Lower bounds from smaller clusters, for a biexciton with hole masses 10 and 1 and electron masses 10 and 1 in a plane

Four point charges move in a continuous plane, with H = Σ pᵢ²/2mᵢ + Σᵢ<ⱼ qᵢqⱼ/rᵢⱼ and ħ = 1. Particles 1 to 4 have charges +1, −1, +1, −1 and masses 10, 10, 1, 1. E is the bottom of the spectrum, at zero total momentum. Labels such as 12 name groups of particles. Bound E by splitting H.

Bounds are rounded outwards (lower ones down, upper ones up). Gaps, and percentages of them, come from the printed numbers.

If H is split into pieces, E is at least the sum of their ground energies. An attraction −g/r with kinetic energy νk²/2, where the momentum k is conjugate to the separation, has the ground energy −2g²/ν. An isolated pair has ν = 1/mᵢ + 1/mⱼ:
attracting pairs | g | ν | energy alone
12 | 1 | 0.2 | −10
14, 23 | 1 | 1.1 | −20/11
34 | 1 | 2 | −1

Drop the repulsions (13, 24) and divide each particle's kinetic energy equally among its attractions. Rounded down, the pairs get ν₁₂ = 0.1; ν₁₄ = ν₂₃ = 0.55; ν₃₄ = 1, so E ≥ −2[1/0.1 + 2 × 1/0.55 + 1/1] ≥ −29.273. Better, particle 1 gives all to 12; 2 gives all to 12; 3 gives 0.67 to 23 and 0.33 to 34; 4 gives 0.67 to 14 and 0.33 to 34. Then ν₁₂ = 0.2; ν₁₄ = ν₂₃ = 0.67; ν₃₄ = 0.66, and E ≥ −2[1/0.2 + 2 × 1/0.67 + 1/0.66] ≥ −19.001.

At zero total momentum p₁ can be eliminated, and any combination Σcₙpₙ with cⱼ − cᵢ = 1 (and c₁ = 0) is conjugate to the separation of i and j. A semidefinite program picks
k₁₂ = p₂ + 0.57p₃ + 0.43p₄, ν₁₂ = 0.198
k₁₄ = 0.03p₂ + 0.21p₃ + p₄, ν₁₄ = 0.787
k₂₃ = −0.03p₂ + 0.97p₃ + 0.18p₄, ν₂₃ = 0.787
k₃₄ = −0.01p₂ − 0.5p₃ + 0.5p₄, ν₃₄ = 0.995
To three decimals, Σνk² is 0.2p₂² + 1.088p₃² + 1.098p₄² + 0.2p₂·p₃ + 0.199p₂·p₄ + 0.205p₃·p₄, and twice the kinetic energy is 0.2p₂² + 1.1p₃² + 1.1p₄² + 0.2p₂·p₃ + 0.2p₂·p₄ + 0.2p₃·p₄. Unrounded, the latter minus the former is positive semidefinite. So E ≥ −2[1/0.198 + 2 × 1/0.787 + 1/0.995] ≥ −17.194.

A triple can also keep part of a repulsion. Each takes a positive part of the kinetic form, which fixes its three ν (rounded here, with their shares of the isolated values; the rest of each is spent in triples that lack that pair). Its energy is at least inf (hφ)/φ for its Hamiltonian h and any φ > 0 (Barta). Here log φ is a polynomial of 255 terms in compactified distances, and Bernstein expansions verify the infimum. With optimized shares:
124 (and likewise 123): potential −0.5/r₁₂ − 0.97/r₁₄ + 0.97/r₂₄, with ν₁₂ = 0.10000 (50%), ν₁₄ = 0.42726 (39%), ν₂₄ = 0.31554 (29%). Its pair 12 alone would have −5.000, and the triple is above −5.0294.
234 (and likewise 134): potential −0.03/r₂₃ − 0.5/r₃₄ + 0.03/r₂₄, with ν₂₃ = 0.2877 (26%), ν₃₄ = 0.9806 (49%), ν₂₄ = 0.2079 (19%). Its pair 34 alone would have −0.5099, and the triple is above −0.5143.
So E ≥ −2 × 5.0294 − 2 × 0.5143 ≥ −11.088.

From above, the separately calculated fragments 12 + 34 give E ≤ −11.000, which 200 correlated Gaussians don't improve. Relative to that energy:
pieces | E ≥ | gap | seconds
pairs, equal shares | −29.273 | 166% | –
pairs, tuned shares | −19.001 | 73% | –
pairs, mixed momenta | −17.194 | 56% | 0.05
triples | −11.088 | 0.80% | 92
Thus −11.088 ≤ E ≤ −11.000, from the row for triples. Triples close 99% of the gap that pairs leave.

The rest is uncertified. The triples' own trial energies add up to −11.021, so up to about 76% of their gap comes from bounding them, and the rest from the splitting. With the repulsions dropped, the best triples would give about −16.8. The last column is the loss, relative to |E|, of the best splitting without that triple and its copies.
triple | loss without it
124 (×2) | 25%
234 (×2) | under 0.5%